Temple's bound for HeH₂³⁺ as a bent triatomic

Nuclei 1–3, of charges 1, 2, 1, are fixed in the xy plane with R₁₂ = 2, R₂₃ = 3 and an angle of 120° at 2, which the x axis bisects. An electron in ℝ³, at distances r₁, r₂, r₃ from them, has H = −½Δ − 1/r₁ − 2/r₂ − 1/r₃ in atomic units. We enclose its ground energy E from a trial function's mean ⟨H⟩ and variance σ².

Bounds are rounded outwards (lower ones down, upper ones up), and gaps come from the printed numbers. Each basis's ⟨H⟩ and Eckart's numerator are rounded up, and ρ and Eckart's denominator down.

The point group is Cs, and no two sites are equivalent. The distances, which the sums use unrounded, are
site | to 1 | to 2 | to 3 | others' charge/distance, summed | ⟨H⟩ in its 1s orbital
1 | 0 | 2 | 4.36 | 1.23 | −1.67
2 | 2 | 0 | 3 | 0.833 | −2.83
3 | 4.36 | 3 | 0 | 0.896 | −1.39

The ground state has no node, so the group leaves it unchanged, and all trial functions below are invariant too. If ρ is at most the next level of that symmetry, then ⟨(H−E)(H−ρ)⟩ ≥ 0, so E ≥ ⟨H⟩ − σ²/(ρ − ⟨H⟩) once ⟨H⟩ < ρ. Birman–Schwinger with N Sturmian shells on each of the 3 sites and a bounded tail certifies these floors under the first three such levels:
N | lowest | second | third | time
2 | −3.57 | −2.09 | −2.02 | 40 ms
4 | −3.03 | −1.70 | −1.53 | 40 ms
6 | −2.92 | −1.63 | −1.48 | 80 ms
8 | −2.88 | −1.61 | −1.46 | 0.2 s
12 | −2.86 | −1.60 | −1.46 | 2.1 s
13 | −2.854 | −1.599 | −1.452 | 3.1 s
So take ρ = −1.6.

As a first trial function u, add up
3e^(−0.4r₂²) + 10e^(−2r₂²) + 7e^(−12r₂²).
With T = −½Δ and V = T − H, normalized u has ⟨T⟩ = 1.85, ⟨V⟩ = 4.65, ‖Tu‖² = 12.53, 2⟨Tu,Vu⟩ = 36.24 and ⟨V²⟩ = 35.03. So ⟨H⟩ is in [−2.81, −2.80] and σ² = ‖Hu‖² − ⟨H⟩² ≈ 12.53 − 36.24 + 35.03 − 7.89, from unrounded integrals, is at most 3.43, which gives E ≥ −2.81 − 3.43/1.2 ≥ −5.67.

Now give each site Gaussians with exponents 0.1×2.5ʲ, j = 0–31 for s, 1–10 for p, 1–6 for d and 2–4 for f, and keep their combinations of that symmetry; the interval integrals take 4.3 s. Temple uses the Ritz vector, and Lehmann's bound is Temple's maximized over the basis, which grows in j or in angular momentum, whichever gives the smaller σ². The split is the percentage of σ² within 0.06 of a site, from 0.06 to 0.6, and beyond 0.6 (uncertified).
basis | size | ⟨H⟩ | σ² ≤ | split | Temple | Lehmann | its gap/(−E)
s, j≤3 | 12 | −2.666 | 4.05 | 40/53/7 | −6.47 | −4.37 | 60%
s, j≤6 | 21 | −2.832 | 2.87 | 88/12/<1 | −5.17 | −3.83 | 35%
s, j≤10 | 33 | −2.837 | 0.579 | 97/1/2 | −3.31 | −3.19 | 12%
s, j≤15 | 48 | −2.8374 | 0.0729 | 81/3/16 | −2.897 | −2.894 | 2.0%
s, j≤20 | 63 | −2.8374 | 0.0197 | 31/12/57 | −2.854 | −2.851 | 0.48%
sp, j≤20 | 123 | −2.84225 | 0.00787 | 76/4/20 | −2.8486 | −2.8483 | 0.21%
sp, j≤25 | 138 | −2.84225 | 0.00250 | 25/12/63 | −2.8443 | −2.8439 | 0.058%
spd, j≤25 | 192 | −2.842514 | 0.000876 | 70/7/23 | −2.84322 | −2.84316 | 0.023%
spd, j≤31 | 210 | −2.842514 | 0.000317 | 19/18/63 | −2.84277 | −2.84271 | 0.0069%
spdf, j≤31 | 246 | −2.8425291 | 0.000113 | 40/15/45 | −2.842621 | −2.842604 | 0.0026%
In the last row Temple's bound is 0.000113/1.24 ≈ 9.1×10⁻⁵ under ⟨H⟩, and beats the Sturmian floor −2.854.

Raising the top exponent from 954 to 93132 divides σ² by 7.9 and lifts Temple's bound by 0.41, while the unrounded ⟨H⟩ moves by 2×10⁻⁵. A missing cusp costs variance in proportion to (charge × ψ)² at the site. The best ψ has |ψ| = 0.093 at {1}, |ψ| = 1.6 at {2} and |ψ| = 0.011 at {3}, which, counting every site, predicts shares of <1%, 100% and <1%; within 0.06 of the sites, the row s, j≤10 has <1%, 100% and <1%. In the row s, j≤3, Lehmann's vector cuts Temple's error, measured from −2.8425291, 2.4-fold although only 51% of it is the wanted state; 24% is the last row's second Ritz state, at −1.59.

Leaving out some of the 246 functions moves the two unrounded bounds as follows:
left out | ⟨H⟩ rises by | Lehmann falls by
j>10 | 2.2×10⁻⁵ | 0.19
exponents up to 0.25 | 0.0012 | 0.0013
p | 0.0033 | 0.0011
d | 0.00023 | 0.00066
f | 1.5×10⁻⁵ | 0.00010
those on {1} | 0.0012 | 0.00097
those on {2} | 0.59 | 0.49
those on {3} | 5.1×10⁻⁵ | 6.4×10⁻⁵

With ρ = −2.09 from N = 2, Temple's last gap would be 0.00015 in place of 9.1×10⁻⁵. Lehmann's method with two levels under ρ = −1.46 gives E ≥ −2.842596. Its floor for the second level of this symmetry, with the second Ritz value, puts that level in [−1.59494, −1.59441], which is [1.24758, 1.24819] above E. By Eckart's inequality, at most (⟨H⟩ − E)/(ρ − E) ≤ 6.7×10⁻⁵/1.24 ≤ 5.5×10⁻⁵ of the last Ritz vector's squared norm lies outside the true state. Altogether −2.842596 ≤ E ≤ −2.8425291.